Moment hierarchy for the spin-1/2 XY model on a modulated honeycomb lattice, J = (1, 0.2, −0.3, −0.6)

Spins 1/2 with Pauli matrices X, Y, Z sit on an infinite honeycomb lattice with a periodic pattern of couplings. Its 2D cell has six sites (A1, A2, B1, B2, C1, C2), and C1(1,0) is C1 shifted by (1,0) cells. Each cell's nine bonds form four symmetry classes:
class 1, J₁ = 1: A1–B1, A2–B2 (making dimers)
class 2, J₂ = 0.2: A1–C1, A1–C1(1,0), A2–C2, A2–C2(1,0) (making chains)
class 3, J₃ = −0.3: B1–B2, B1–B2(−1,0) (making chains)
class 4, J₄ = −0.6: C1–C2(0,−1) (making dimers)
H = Σ J (XᵢXⱼ + YᵢYⱼ) counts each bond once. Bound the ground-state energy per site, e.

Bounds and proved ranges are rounded outwards (lower ends down, upper ends up). Gaps and percentages come from the printed numbers.

Let t₁, t₂, t₃, t₄ be the means of ⟨XX + YY⟩ over each class. Then e = (1/3)t₁ + (2/15)t₂ − 0.1 t₃ − 0.1 t₄. Averaged over spin rotations about z, a bond has ⟨XX⟩ = ⟨YY⟩ = t/2. Squares give a first bound. Products are symmetrized, so that anticommuting strings cancel, and a string outside H is bounded by ±1.
Call A1 site 0 and B1, C1, C1(1,0) sites 1 to 3, with T₁ = X₀X₁+Y₀Y₁ and T₂ = X₀X₂+X₀X₃+Y₀Y₂+Y₀Y₃. For V = 2.7 + T₁ + 0.3 T₂,
  0 ≤ V² = 7.29 + 5.4 T₁ + 1.62 T₂ + T₁² + 0.6 T₁T₂ + 0.09 T₂².
On average T₁ = t₁, T₂ = 2t₂, T₁² ≤ 4, T₁T₂ ≤ 4 and T₂² ≤ 12, so 5.4 t₁ + 3.24 t₂ ≥ −14.77.
Call B1 site 0 and A1, B2, B2(−1,0) sites 1 to 3, with T₁ = X₀X₁+Y₀Y₁ and T₂ = X₀X₂+X₀X₃+Y₀Y₂+Y₀Y₃. For V = 2.7 + T₁ − 0.3 T₂,
  0 ≤ V² = 7.29 + 5.4 T₁ − 1.62 T₂ + T₁² − 0.6 T₁T₂ + 0.09 T₂².
On average T₁ = t₁, T₂ = 2t₃, T₁² ≤ 4, T₁T₂ ≥ −4 and T₂² ≤ 12, so 5.4 t₁ − 3.24 t₃ ≥ −14.77.
Call C1 site 0 and A1, A1(−1,0), C2(0,−1) sites 1 to 3, with T₁ = X₀X₁+X₀X₂+Y₀Y₁+Y₀Y₂ and T₂ = X₀X₃+Y₀Y₃. For V = −2.7 − 0.3 T₁ + T₂,
  0 ≤ V² = 7.29 + 1.62 T₁ − 5.4 T₂ + 0.09 T₁² − 0.6 T₁T₂ + T₂².
On average T₁ = 2t₂, T₂ = t₄, T₁² ≤ 12, T₁T₂ ≥ −4 and T₂² ≤ 4, so 3.24 t₂ − 5.4 t₄ ≥ −14.77.
Multiplying by 0.03086, 0.03086 and 0.01029 and adding gives e ≥ −1.06359 + R, with the remainder R = 0.00005 t₁ + 0.000008 t₂ − 0.00002 t₃ − 0.04444 t₄ (rounded away from zero). Since t₁ ≥ −2, t₂ ≥ −2, t₃ ≤ 2 and t₄ ≤ 2, R ≥ −0.08904. So e ≥ −1.1527.

Any state bounds e from above. These repeat a unit along the given cell vectors, perhaps with commuting or disjoint gates on top, so that interval arithmetic can evaluate them on the infinite lattice.
optimized unit | repeated by | e ≤
six unentangled spins | (1,0) (0,1) | −0.6666
six spins with 9 commuting gates exp(−iθSᶻSᶻ), one a bond, in local axes | (1,0) (0,1) | −0.8702
one 12-site cluster | (2,0) (1,−1) | −0.8868
one 12-site cluster joined by three 4-site gates | (2,0) (1,−1) | −0.8946

The matrix ⟨P†Q⟩ over any list of operators is positive semidefinite in every state. A ground state averaged over symmetries keeps its energy, so entries can be equated under translations and 4 point operations, and many vanish or coincide by spin symmetries and time reversal. Optimizing over the remaining entries, or moments, is a semidefinite program, whose dual certificate is verified in interval arithmetic. Lists are centred on A1, B1 and C1, with 1 included, and reach is the sum of an operator's sites' distances from the centre, in bonds. For example, with A1, B1, C1, C1(1,0) as sites 0 to 3, the matrix's real part includes
P \ Q | X₀ | X₁ | X₂ | iZ₀Y₂ | iZ₀Y₃
X₀ | 1 | (1/2)t₁ | (1/2)t₂ | (1/2)t₂ | (1/2)t₂
X₁ | (1/2)t₁ | 1 | ⟨X₁X₂⟩ | 0 | 0
X₂ | (1/2)t₂ | ⟨X₁X₂⟩ | 1 | −⟨Z₀Z₂⟩ | 0
iZ₀Y₂ | (1/2)t₂ | 0 | −⟨Z₀Z₂⟩ | 1 | ⟨Y₂Y₃⟩
iZ₀Y₃ | (1/2)t₂ | 0 | 0 | ⟨Y₂Y₃⟩ | 1

rung | operators added (how many at each centre) | moments | e ≥ | relative gap to −0.8946 | uncertified t₁, t₂, t₃, t₄ | seconds
1 | X, Y, Z to reach 1 (12+12+12); H's own bond strings to reach 1 (6+6+6) | 20 | −0.9844 | 10% | −1.76, −0.95, 0.95, 1.76 | <0.1
2 | X, Y, Z to reach 3 (57+57+57); H's own bond strings to reach 3 (18+18+18) | 186 | −0.9844 | 10% | −1.76, −0.95, 0.95, 1.76 | <0.1
3 | other Pauli strings on bonds to reach 3 (63+63+63) | 435 | −0.9157 | 2.4% | −1.82, −0.54, 0.54, 1.82 | 0.2
4 | products of spins two steps apart to reach 2 (81+81+81) | 1011 | −0.9127 | 2.0% | −1.84, −0.49, 0.49, 1.84 | 0.8
5 | three-spin products to reach 2 (81+81+81) | 1110 | −0.9121 | 2.0% | −1.85, −0.48, 0.48, 1.84 | 1
6 | X, Y, Z to reach 5 (138+138+138); other Pauli strings on bonds to reach 5 (147+147+147); three-spin products to reach 3 (243+243+243) | 4293 | −0.9042 | 1.1% | −1.87, −0.39, 0.41, 1.87 | 24
Three-spin products live on connected triples.

Starting from rung 5's −0.9121, each group of operators is either dropped or extended by one shell, and the extensions' gains were used to choose rung 6:
operators | e ≥ if dropped | next reach (how many) | moments | e ≥ if extended
X, Y, Z | −0.9282 | 4 (93+93+93) | 1805 | −0.9069
H's own bond strings | −0.9122 | 5 (42+42+42) | 1465 | −0.9121
other Pauli strings on bonds | −0.9279 | 5 (147+147+147) | 2051 | −0.9066
products of spins two steps apart | −0.9139 | not run | – | –
three-spin products | −0.9127 | 3 (243+243+243) | 1563 | −0.9116
Dropping X, Y, Z costs most, 0.0161 or 92% of that rung's gap. Of the extensions that were run, that of other Pauli strings on bonds gains most, 0.0055 or 31% of that rung's gap.

Rung 6 raises the −1.1527 worked out above to −0.9042, with a separate certificate that isn't printed. So −0.9042 ≤ e ≤ −0.8946, which is 0.2280 to 0.2376 below the unentangled state's −0.6666. Quantum Monte Carlo on 960 sites at temperature 1/10 gives an uncertified −0.9012 ± 0.0004, 31% of the way from the lower bound to the upper. Minimizing and maximizing a mean under rung 5 and e ≤ −0.8946 bounds it too.
symmetry-averaged mean | rung 6, uncertified | best trial state | proved range
t₁ | −1.871 | −1.934 | −1.978 to −1.626
t₂ | −0.392 | −0.240 | −0.829 to −0.111
t₃ | 0.412 | 0.239 | not run
t₄ | 1.870 | 1.940 | 1.504 to 1.991
XX on A1–B2 (2 steps) | −0.195 | not run | −0.394 to −0.049
XX on A1–A1(1,0) (2 steps) | 0.102 | not run | −0.101 to 0.365
XX on A1–A2(0,−1) (3 steps) | 0.114 | not run | −0.239 to 0.475
XX on A1–B1(1,0) (3 steps) | −0.101 | not run | not run
XX on A1–C2 (4 steps) | −0.124 | not run | not run

At other values of J₃, rung 5 and a state with commuting gates, its repeating unit and angles chosen afresh for each row, give these bounds, beside the rung's uncertified means:
J₃ | e ≥ | e ≤ | relative gap | t₁ | t₂ | t₃ | t₄ | XX on A1–B2
−0.9 | −1.0701 | −1.0094 | 6.0% | −1.48 | −0.81 | 1.00 | 1.67 | −0.44
−0.7 | −1.0068 | −0.9489 | 6.1% | −1.59 | −0.74 | 0.89 | 1.71 | −0.40
−0.5 | −0.9527 | −0.8993 | 5.9% | −1.71 | −0.63 | 0.72 | 1.77 | −0.33
−0.1 | −0.8890 | −0.8666 | 2.6% | −1.94 | −0.33 | 0.21 | 1.91 | −0.10
0.1 | −0.8890 | −0.8666 | 2.6% | −1.94 | −0.33 | −0.21 | 1.91 | 0.10
0.5 | −0.9527 | −0.8993 | 5.9% | −1.71 | −0.63 | −0.72 | 1.77 | 0.33